Driven two-mode Jaynes–Cummings model: which of two sectors lies lower

A doublet (σz = ±1, σ₊ = σ₋† = |↑⟩⟨↓|) couples to untruncated oscillators a and b. In units of a's quantum,
H = a†a + 1.25b†b + 0.1σz + 0.6(abσ₊ + a†b†σ₋) + 0.5(σ₊ + σ₋).
E₁ is the lowest energy among the states that H connects to |0,0,↓⟩ (no quanta in a, none in b), and E₂ the same for |0,1,↓⟩. Enclose E₂ − E₁.

Bounds are rounded outwards (lower ones down, upper ones up), and pivots are rounded down. Gaps come from the printed numbers.

First sector. abσ₊ annihilates |0,0,↓⟩, and σ₊ and a†b†σ₋ alternately generate |0,0,↓⟩, |0,0,↑⟩, |1,1,↓⟩, |1,1,↑⟩, |2,2,↓⟩, …. In this chain d(n) = ⟨n|H|n⟩ and β(n) = ⟨n−1|H|n⟩², counting sites from 0.
|j,j,↓⟩: d(2j) = j + 1.25j − 0.1 = 2.25j − 0.1, β(2j) = 0.36j².
|j,j,↑⟩: d(2j+1) = j + 1.25j + 0.1 = 2.25j + 0.1, β(2j+1) = 0.25.
Thus d = −0.1, 0.1, 2.15, 2.35, 4.4, 4.6, 6.65, 6.85, … and β = 0, 0.25, 0.36, 0.25, 1.44, 0.25, 3.24, 0.25, ….

Second sector. abσ₊ annihilates |0,1,↓⟩, and σ₊ and a†b†σ₋ alternately generate |0,1,↓⟩, |0,1,↑⟩, |1,2,↓⟩, |1,2,↑⟩, |2,3,↓⟩, ….
|j,j+1,↓⟩: d(2j) = j + 1.25(j+1) − 0.1 = 2.25j + 1.15, β(2j) = 0.36j(j+1).
|j,j+1,↑⟩: d(2j+1) = j + 1.25(j+1) + 0.1 = 2.25j + 1.35, β(2j+1) = 0.25.
Thus d = 1.15, 1.35, 3.4, 3.6, 5.65, 5.85, 7.9, 8.1, … and β = 0, 0.25, 0.72, 0.25, 2.16, 0.25, 4.32, 0.25, ….

In the first sector, ψ = (20, −19, 4, −1) has Σψ² = 778 and Σdψ² = −40 + 36.1 + 34.4 + 2.35 = 32.85, and the links subtract 2(380√0.25 + 76√0.36 + 4√0.25) ≥ 475.2, so ⟨H⟩ ≤ (32.85 − 475.2)/778 ≤ −0.568. For any weight q > 0, a link can lower the energy by at most qψ(n)² + (β/q)ψ(n−1)², by a completed square. So H ≥ diag R, with R(n) = d(n) − q(n) − β(n+1)/q(n+1) and q(0) = 0. In the second sector, q(2j) = 1.6(j+1) and q(2j+1) = 2.5 give, for n ≥ 1,
R(2j) = 2.25j + 1.15 − 1.6(j+1) − 0.1 = 0.65j − 0.55,
R(2j+1) = 2.25j + 1.35 − 2.5 − 0.225(j+1) = 2.025j − 1.375.
Beyond site 3, R(n) ≥ R(4) = 0.75 ≥ x = 0.614, so there the pivots of H − x, eliminated inwards by p(n) = d(n) − x − β(n+1)/p(n+1), are at least q(n). From q(4) = 4.8, rounding down:
p(3): 2.986 − 2.16/4.8 → 2.536
p(2): 2.786 − 0.25/2.536 → 2.687
p(1): 0.736 − 0.72/2.687 → 0.468
p(0): 0.536 − 0.25/0.468 → 0.001
All are positive, so E₂ ≥ 0.614 > −0.568 ≥ E₁.

Conversely, for E₂, ψ = (19, −20, 6, −1) has Σψ² = 798 and Σdψ² = 415.15 + 540 + 122.4 + 3.6 = 1081.15, and the links subtract 2(380√0.25 + 120√0.72 + 6√0.25) ≥ 589.64, so ⟨H⟩ ≤ (1081.15 − 589.64)/798 ≤ 0.616. For E₁, q(2j) = 2j and q(2j+1) = 2 give
R(2j) = 2.25j − 0.1 − 2j − 0.125 = 0.25j − 0.225,
R(2j+1) = 2.25j + 0.1 − 2 − 0.18(j+1) = 2.07j − 2.08.
Beyond site 3, R(n) ≥ R(4) = 0.275 ≥ x = −0.571, and from q(4) = 4:
p(3): 2.921 − 1.44/4 → 2.561
p(2): 2.721 − 0.25/2.561 → 2.623
p(1): 0.671 − 0.36/2.623 → 0.533
p(0): 0.471 − 0.25/0.533 → 0.001
Hence 1.182 ≤ E₂ − E₁ ≤ 0.616 + 0.571 = 1.187.

With more digits, and the two gaps' sum relative to the splitting of about 1.18:
last site kept | E₁ | E₂ | both gaps/splitting | decided | time
1 | [−0.591, −0.509] | [0.10, 0.75] | 0.62 | yes | 5 ms
2 | [−0.5703, −0.5673] | [0.6147, 0.6197] | 0.0068 | yes | 6 ms
3 | [−0.56964, −0.56934] | [0.61484, 0.61560] | 9.0e-4 | yes | 5 ms
4 | [−0.5695768, −0.5695703] | [0.614868, 0.614885] | 2.0e-5 | yes | 6 ms
So 1.184438 ≤ E₂ − E₁ ≤ 1.184462 from the last row, against 1.25 without the coupling. The last row's upper states have ⟨a†a⟩ ≈ 0.0249, ⟨b†b⟩ ≈ 0.0249 and ⟨σz⟩ ≈ −0.084, against ⟨a†a⟩ ≈ 0.0527, ⟨b†b⟩ ≈ 1.05 and ⟨σz⟩ ≈ 0.016 (uncertified).

With the couplings scaled by λ:
λ | E₂ − E₁
0.25 | [1.24, 1.25]
0.5 | [1.23, 1.24]
0.75 | [1.21, 1.22]
1 | [1.18, 1.19]
1.25 | [1.14, 1.15]
1.5 | [1.10, 1.11]
2 | [0.994, 0.995]